Barta's bound for the XXZ model on a 6-site fragment of the square lattice

For 6 spins 1/2, H = Σ (SᵢˣSⱼˣ + SᵢʸSⱼʸ + 0.5 SᵢᶻSⱼᶻ) over 6 bonds: 1–2, 1–3, 2–4, 3–4, 4–5, 4–6. Bound the lowest energy E with total Sᶻ = 0, and the step from E to the lowest energy with Sᶻ = 1.

Bounds are rounded outwards (lower ones down, upper ones up) unless marked “about”, and the stars' minima are rounded down. Errors and the step's range come from the printed bounds.

Rotating the sublattice {1,4} by π about z (Marshall) makes every exchange element −1/2, so E ≥ min Hψ/ψ for any ψ > 0 on the 20 configurations with 3 spins down. If a counts antiparallel bonds, ψ = 1 has Hψ/ψ = 0.75 − 0.75a. As a is at most 5 and averages 6×2×3×3/(6×5) = 18/5, −3 ≤ E ≤ −1.950.

Take ψ = tᵃ with t = 1.16. Exchanging an antiparallel bond's spins adds −½t^(the change in a) to the diagonal energy. The worst configuration at each a:
a | configurations | down spins of the worst | Hψ/ψ
5 | 4 | {2,3,5} | −0.5 − ½(t⁻¹ + 4t⁻²) ≥ −2.418
4 | 6 | {2,3,4} | −0.25 − ½(2t + 2) ≥ −2.410
3 | 8 | {1,2,5} | −½(2t² + t) ≥ −1.926
2 | 2 | {1,2,3} | 0.25 − ½(2t²) ≥ −1.096
So E ≥ −2.418. Raising t worsens the row a = 4, and lowering it a = 5. Numerically, those values of a hold 29% and 40% of the true state's weight.

For comparison, a star of d bonds with Sᶻ = m has its lowest level at −Δ/4 − ½√((d+1)²/4 + (Δ² − 1)m²) if |m| ≤ (d − 1)/2, where Δ = 0.5 is the zz coupling. Its polarized states, at Δd/4, lie higher. H is the sum of the stars of 2 and 4 bonds around {1,4}, with the minima −0.125 − ½√(1.5² − 0.75×0.5²) and −0.125 − ½√(2.5² − 0.75×0.5²), so E ≥ −0.844 − 1.357 = −2.201.

The eigenvector certifies −2.144764 ≤ E ≤ −2.144763. Barta's and Rayleigh's bounds, each optimized, with parameters counted after symmetry and errors relative to that upper end:
  tᵃ (1 parameter): −2.412 (12%) and −2.112 (1.5%)
  a factor per bond (3 parameters): −2.165 (0.94%) and −2.1368 (0.37%)
  + pairs at distance 2 (4 parameters): −2.144764 (<0.001%) and −2.144763 (<0.001%)
  + all pairs (4 parameters): −2.144764 (<0.001%) and −2.144763 (<0.001%)
Rayleigh's best t is about 1.287, and at its unrounded value Barta's bound is about −2.5.

With 2 spins down, such functions give [−2.033705, −2.033704]. So by them alone the step lies between −2.033705 + 2.144763 = 0.111058 and −2.033704 + 2.144764 = 0.11106. That sector's eigenvector certifies [−2.033705, −2.033704], and the two eigenvectors put the difference in [0.111058, 0.11106].